Two-dimensional H₂⁺ at a bond length of 3: finding a lower bound with a short, complete proof

An electron moves in the xz plane around two fixed nuclei on the z axis: A, of charge 1, at z = −1.5, and B, of charge 1, at z = 1.5. Its distances are a from A and b from B. E is the ground-state energy. In atomic units, without the constant Coulomb energy between A and B,
  H = −∇²/2 + V, with V = −1/a − 1/b.
A large variational calculation gives E ≈ −2.36047 (computed), and the continuum starts at 0. The task is to prove a lower bound without a basis set.

The configurations are |a − b| ≤ 3 ≤ a + b. Let c = (a² + b² − 9)/(2ab), the cosine of the angle between the directions to A and B. The lowest state is unique and has no nodes, so it is a function of a and b that is symmetric in a and b. With Δ = ∇²,
  |∇a|² = 1, |∇b|² = 1, ∇a·∇b = c, Δa = 1/a, Δb = 1/b.

The local energy of φ = exp(−S) is
  W = Hφ/φ = V + ΔS/2 − |∇S|²/2.
For any state ψ of this form, integration by parts gives ⟨ψ|H − W|ψ⟩ = ∫|∇ψ − ψ∇φ/φ|²/2 ≥ 0, so E ≥ inf W (Barta's inequality). Here S must be finite inside the region. It may have cusps, but no kink across a line, which would add a delta function to W. To be checked by hand, the proof must be short, so allow at most 20 terms in the numerator of W minus a constant, as one fraction in a and b. Limits are for ε → 0⁺. Proved bounds are rounded outwards.

A beam search adds simple terms to S one at a time, within that limit, with constants sized from the variational calculation. At each step it keeps up to three forms of S, judged by their gap to the computed E and the length of the numerator, and in all it tries about 11. The steps below retrace the winning form, and show in hindsight that all but the last fall short of the final bound. Each new term is compared with others that are picked afterwards, from those that do clearly worse, or from the best few of those that are too long for the search.

Start with S = α(a + b), for which
  W = (α − 2)/(2a) + (α − 2)/(2b) − α² − α²c.
A search over simple configurations finds a few that bound inf W from above.
  At a = 3 + ε, b = ε (at B), εW tends to C₁ = α/2 − 1, which must not be negative.
  At a = 3.2, b = 0.2 (on the axis, on the side of B), W is W₁ = −2α² + 85α/32 − 85/16.
So inf W ≤ W₁ + 6C₁ = −2α² + 181α/32 − 181/16 = −59911/8192 − (128α − 181)²/8192. Whatever the coefficients, that is at most −7.3.

Some candidates for a term βf, with all the coefficients optimized (computed):
  f | terms in the numerator | best β | inf W
  ln(3 + ab) | 20 | 2.2 | −3.2
  ln(a + b) | 15 | no gain (meaning under about 1% of what is left to gain)
  ln(5 + a + b) | 15 | no gain
  (a − b)² | 11 | −0.16 | −2.6
  a²/(3 + a) + b²/(3 + b) | 46 | −3.1 | −3.3
The winning form has f = (a − b)², for which Δf = 8 − 2a/b − 2b/a − 4c, so that S = α(a + b) + β(a − b)².
The optimum has α ≈ 1.09 and β ≈ −0.162. To leave room to round the coefficients, aim for E ≥ −2.7.

Round the coefficients to fractions one at a time, optimizing the rest again. Repeat with larger denominators, and keep the shortest proof found. With S = 13(a + b)/12 − (a − b)²/6,
  ∂S/∂a = 13/12 − (a − b)/3
  ∂S/∂b = 13/12 + (a − b)/3
  ΔS = 13/(12a) + 13/(12b) − 4/3 + a/(3b) + b/(3a) + 2c/3
Multiply W + 2.7 by D = 1440ab, which is positive, one part at a time:
  D(V + 2.7) = −1440a − 1440b + 3888ab
  DΔS/2 = −2160 + 780a + 780b + 480a² − 960ab + 480b²
  D|∇S|²/2 = 5ab(13 − 4a + 4b)² + 5(13 + 4a − 4b)(13 − 4a + 4b)(−9 + a² + b²) + 5ab(13 + 4a − 4b)²
    = −7605 + 1565a² + 250ab + 1565b² − 80a⁴ + 320a³b − 480a²b² + 320ab³ − 80b⁴
  N = D(W + 2.7) = 5445 − 660a − 660b − 1085a² + 2678ab − 1085b² + 80a⁴ − 320a³b + 480a²b² − 320ab³ + 80b⁴
Using the symmetry, put a = 3/2 + 3v/2 + w and b = 3/2 − 3v/2 + w, with 0 ≤ v ≤ 1 and w ≥ 0. Then
  N = 4608 + 204w − 10908v² + 508w² + 6480v⁴ = 180(5 − 6v²)² + 108(1 − v²) + 204w + 508w²
In the final forms, every term is a product of squares and of factors that are nonnegative in the allowed ranges, so W ≥ −2.7 everywhere, and E ≥ −2.7.